Bazley's bounds for two particles in a two-dimensional trap, with softened dipolar repulsion

Two particles in ℝ² have H = ½(p₁² + p₂² + r₁² + r₂²) + V in oscillator units, with V = 200/(8 + r³) at distance r. E is the lowest level with relative angular momentum 5 (as for polarized fermions) and an unexcited centre of mass.

Bounds are rounded outwards (lower ones down, upper ones up). Gaps come from the printed numbers.

Write the state as f(r) times the free r⁵ exp(−r²/4). On f, H = 7 + K + V, and means ⟨…⟩ have the weight r¹¹ exp(−r²/2). Here Krᵏ = k rᵏ − k(k + 10) rᵏ⁻², so Kr² = −24 + 2r² and Kr⁴ = −56r² + 4r⁴. ⟨Krᵏ⟩ = 0 and ⟨r⟩ = μ = (693/256)√(π/2) ≈ 3.392761 give ⟨r²⟩ = 12, ⟨r³⟩ = 13μ, ⟨r⁴⟩ = 168, ⟨r⁵⟩ = 195μ, ⟨r⁶⟩ = 2688, ⟨r⁷⟩ = 3315μ, ⟨r⁸⟩ = 48384, ⟨r⁹⟩ = 62985μ and ⟨r¹¹⟩ = 1322685μ.

K has eigenfunctions f₀ = 1, f₁ = 1 − (1/12)r² and f₂ = 1 − (1/6)r² + (1/168)r⁴, at 0, 2 and 4, and ⟨f₁²⟩ = ⟨1 − (1/6)r² + (1/144)r⁴⟩ = 1 − 2 + 7/6 = 1/6 and ⟨f₂²⟩ = ⟨1 − (1/3)r² + (5/126)r⁴ − (1/504)r⁶ + (1/28224)r⁸⟩ = 1 − 4 + 20/3 − 16/3 + 12/7 = 1/21. If P projects on the first n, Schwarz's inequality gives Bazley's V ≥ P(PV⁻¹P)⁻¹P. K plus this smaller operator is an n × n matrix with all other levels untouched, so its levels are lower bounds. V⁻¹ = (8 + r³)/200 needs
⟨f₀|8 + r³|f₀⟩ = ⟨8 + r³⟩ = 8 + 13μ
⟨f₀|8 + r³|f₁⟩ = ⟨8 − (2/3)r² + r³ − (1/12)r⁵⟩ = 8 − 8 + 13μ − (65/4)μ = −(13/4)μ
⟨f₁|8 + r³|f₁⟩ = ⟨8 − (4/3)r² + r³ + (1/18)r⁴ − (1/6)r⁵ + (1/144)r⁷⟩ = 4/3 + (169/48)μ
⟨f₀|8 + r³|f₂⟩ = ⟨8 − (4/3)r² + r³ + (1/21)r⁴ − (1/6)r⁵ + (1/168)r⁷⟩ = (13/56)μ
⟨f₁|8 + r³|f₂⟩ = ⟨8 − 2r² + r³ + (10/63)r⁴ − (1/4)r⁵ − (1/252)r⁶ + (5/252)r⁷ − (1/2016)r⁹⟩ = −(39/32)μ
⟨f₂|8 + r³|f₂⟩ = ⟨8 − (8/3)r² + r³ + (20/63)r⁴ − (1/3)r⁵ − (1/63)r⁶ + (5/126)r⁷ + (1/3528)r⁸ − (1/504)r⁹ + (1/28224)r¹¹⟩ = 8/21 + (1937/1344)μ.
Normalized, V⁻¹ ≈ [[0.2605, −0.1350, 0.01805], [−0.1350, 0.3984, −0.2321], [0.01805, −0.2321, 0.5534]], which is inverted before rounding.
n = 1 gives the level 200/(8 + 13μ) ≈ 3.838, but f₁ stays at 2, so only E − 7 ≥ 2.
For n = 2, inverting and adding K gives [[4.657, 1.579], [1.579, 5.045]], with lowest eigenvalue 4.851 − √(0.194² + 1.579²) ≈ 3.260 < 4, so E − 7 ≥ 3.260.
For n = 3, inverting and adding K gives [[4.855, 2.056, 0.704], [2.056, 6.192, 1.691], [0.704, 1.691, 6.493]], with lowest eigenvalue 3.289 < 6, so E − 7 ≥ 3.289.

Rayleigh–Ritz in the same functions gives upper bounds. Here are the bounds on E − 7, with gaps relative to V's shift of this level, about 3.29.
n | lower | upper | gap
1 | 2.000 | 4.930 | 89%
2 | 3.260 | 3.405 | 4.4%
4 | 3.289642 | 3.289665 | 0.00070%
8 | 3.2896518 | 3.2896530 | 3.6×10⁻⁵%
16 | 3.28965265478 | 3.28965265484 | 1.8×10⁻⁹%
Altogether 10.28965265478 ≤ E ≤ 10.28965265484.